Spin conditions in density-matrix bounds: ZnP, (5e, 7o)

The bond length is set to 2.46 Å. H is the Coulomb Hamiltonian of 5 electrons in the 7 natural orbitals of a CASSCF/cc-pVTZ solution, averaged equally over ⁴A₂ and ²A₂, with 20 inner orbitals (11 a₁, 1 a₂, 4 b₁, 4 b₂) kept full. This finite model is defined by its integrals in double precision, and its lower bounds say nothing about the continuum.

Orbitals (C2v labels; main atomic weights; outer means beyond the valence shells):
1 (a₁): σ on P; P 3p 43%, P 3s 41%
2 (a₁): σ*; Zn 4s 57%, Zn 4p 22%
3 (b₁), 4 (b₂): P 3pπ
5 (a₁): partly outer P dσ
6 (b₁), 7 (b₂): outer P dπ

The determinant Φ with occupations |2111000⟩ and unpaired spins up lies at −2118.5514 hartree. E is H's lowest quartet eigenvalue, in millihartree (mEh) from there, and −E will be called the correlation energy. How much does each way of imposing the spin tighten the lower bound, and can the bounds order the quartet and the doublet of this H?

Energy bounds are rounded outwards (lower ones down, upper ones up). The gaps and percentages that follow come from the printed numbers, and are rounded up where marked ≤.

⟨H⟩ is linear in the one- and two-electron density matrices (the moments), so its minimum under conditions that every state obeys is a lower bound, here certified in interval arithmetic. The minimizing moments are called the optimum. With annihilators a, occupations n = a†a and their total N, ⟨B†B⟩ ≥ 0 for any linear combination B of monomials aa (D), a†a† (Q) or a†a (G). For aaa (T1) or a†aa (T2), the three-electron terms cancel in ⟨B†B + BB†⟩ ≥ 0. T2′ is ⟨B†B + CC†⟩ ≥ 0, where C is of type a†aa and B adds single annihilators to it.

Full CI (64 ⁴A₂ functions) gives a state Ψ with the leading weights |2111000⟩ 0.968, |1111100⟩ 0.0049, |0111200⟩ 0.0043, |0121010⟩ 0.0027, |0112001⟩ 0.0027, |1101110⟩ 0.0025 and occupations 1.954, 1.001, 0.998, 0.998, 0.022, 0.014, 0.014. Ψ proves E ≤ −34.452 and is numerically exact, so a lower bound's gap to that is its own slack. The lowest doublet (²A₂, led by |2111000⟩ 0.966, |1111100⟩ 0.0095) is at most −23.635 and the lowest sextet (⁶A₂, led by |1111100⟩ 0.994, |1101110⟩ 0.0025) is at most 386.6.

With only ⟨X(N − 5)⟩ = 0, for X = 1 or a†a, every spin is admitted. ⟨X(S_z − 3/2)⟩ = 0 admits every S ≥ 3/2. ⟨S²⟩ = 15/4 on spin-averaged moments admits mixtures, such as 5/8 doublet and 3/8 sextet (5/8×3/4 + 3/8×35/4 = 15/4). Those trial states give 5/8×(−23.635) + 3/8×386.6 ≈ 130.2, which is above E, so this mixture does no harm. One can also fix ⟨S²⟩ together with any S_z of the quartet. In the top component, S_z = 3/2, which is Ψ's and has 4 ↑ and 1 ↓ electrons, ⟨S₋S₊⟩ = 15/4 − 3/2×5/2 = 0, so ⟨XS₊⟩ = 0 as well.

Lower bounds on E, with gaps over the correlation energy (– was not run):
imposed | moments | DQG | DQG+T1 | DQG+T1+T2′ | seconds | ⟨S²⟩ at DQG
no spin | 209 | −45.91 (33%) | −41.91 (22%) | −34.964 (1.5%) | 0.05/0.1/0.5 | 3.46
S², averaged | 209 | −43.95 (28%) | −40.48 (17%) | −34.941 (1.4%) | 0.05/0.1/0.5 | 3.75
S_z = 3/2 alone | 503 | −35.080 (1.8%) | −34.634 (0.53%) | – | 0.2/0.3 | 3.75
S², S_z = 1/2 | 503 | −42.45 (23%) | −39.10 (13%) | – | 0.1/0.3 | 3.75
S², S_z = 3/2, S₊ | 503 | −35.063 (1.8%) | −34.630 (0.52%) | −34.454 (≤ 0.0059%) | 0.2/0.3/2.6 | 3.75

The top component closes 94% of the averaged DQG gap.

Even in the top component, the DQG optimum violates T1, for example on orbitals 1 [σ on P], 3 [P 3pπ], 5 [partly outer P dσ] and 6 [outer P dπ]. Take B₁ = a₆↑a₅↑a₃↓ and B₂ = a₆↑a₃↑a₁↓ (braces are anticommutators).
rounded mean of | Ψ | DQG
{B₁†, B₁} = n₃↓n₅↑n₆↑ + (1−n₃↓)(1−n₅↑)(1−n₆↑) = 1 − n₃↓ − n₅↑ − n₆↑ + n₃↓n₅↑ + n₃↓n₆↑ + n₅↑n₆↑ | 0.9764 | 0.9761
{B₂†, B₂} = n₁↓n₃↑n₆↑ + (1−n₁↓)(1−n₃↑)(1−n₆↑) | 0.0012 | 0.0010
{B₁†, B₂} = [n₆↑ + (1−n₆↑)]a†₃↓a†₅↑a₃↑a₁↓ = a†₃↓a†₅↑a₃↑a₁↓ | −0.0345 | −0.0379
For B = B₁ + 20B₂, the last column gives ⟨B†B + BB†⟩ = 0.9761 + 400×0.0010 − 40×0.0379 = −0.1399, against 0.0764 in Ψ. Alone, this 2×2 block gives E ≥ −35.032, closing 5.1% of the gap.

There too, the DQG optimum violates T2, for example on orbitals 1 [σ on P], 3 [P 3pπ], 5 [partly outer P dσ] and 6 [outer P dπ]. Take B₁ = a†₁↓a₆↑a₅↑, B₂ = a†₃↓a₆↑a₃↑ and B₃ = a†₆↓a₆↑a₃↑.
rounded mean of | Ψ | DQG
{B₁†, B₁} = (1−n₁↓)n₅↑n₆↑ + n₁↓(1−n₅↑)(1−n₆↑) = n₁↓ − n₁↓n₅↑ − n₁↓n₆↑ + n₅↑n₆↑ | 0.96787 | 0.96678
{B₂†, B₂} = n₃↑(1−n₃↓)n₆↑ + (1−n₃↑)n₃↓(1−n₆↑) | 0.00400 | 0.00371
{B₃†, B₃} = n₃↑n₆↑(1−n₆↓) + (1−n₃↑)(1−n₆↑)n₆↓ | 0.00328 | 0.00277
{B₁†, B₂} = −[n₆↑ + (1−n₆↑)]a†₃↓a†₅↑a₃↑a₁↓ = −a†₃↓a†₅↑a₃↑a₁↓ | 0.03446 | 0.03786
{B₁†, B₃} = [n₆↑ + (1−n₆↑)]a†₅↑a†₆↓a₃↑a₁↓ = a†₅↑a†₆↓a₃↑a₁↓ | −0.00263 | −0.00210
{B₂†, B₃} = −[n₃↑n₆↑ − (1−n₃↑)(1−n₆↑)]a†₆↓a₃↓ = (1 − n₃↑ − n₆↑)a†₆↓a₃↓ | 0.00290 | 0.00290
For B = B₁ − 17B₂ + 16B₃, the last column gives ⟨B†B + BB†⟩ = 0.96678 + 289×0.00371 + 256×0.00277 − 34×0.03786 − 32×0.00210 − 544×0.00290 = −0.18395, against 0.13015 in Ψ. Alone, this 3×3 block gives E ≥ −35.027, closing 5.9% of the gap.

With averaged moments, the DQG optimum violates T1, for example on orbitals 3 [P 3pπ] and 6 [outer P dπ]. For B = a₆↑a₃↓a₃↑, {B†, B} = n₃↑n₃↓n₆↑ + (1−n₃↑)(1−n₃↓)(1−n₆↑) = 1 − n₃↑ − n₃↓ − n₆↑ + n₃↑n₃↓ + n₃↑n₆↑ + n₃↓n₆↑ has the mean 0.004 in the averaged Ψ, but −0.003 in that optimum.

The doublet is bounded with averaged moments and ⟨S²⟩ = 3/4. With the top component's bounds and the two trial energies, that encloses its height above the quartet.
conditions | doublet ≥ | at least | at most
DQG | −35.42 | −35.42 − (−34.452) = −0.968 | −23.635 − (−35.063) = 11.428
DQG+T1 | −32.47 | −32.47 − (−34.452) = 1.982 | −23.635 − (−34.630) = 10.995
DQG+T1+T2′ | −24.330 | −24.330 − (−34.452) = 10.122 | −23.635 − (−34.454) = 10.819
DQG+T1 proves that the quartet is the lower of the two in these orbitals, and the last rung pins the splitting to a width of 0.697, or 6.4% of the trial energies' difference.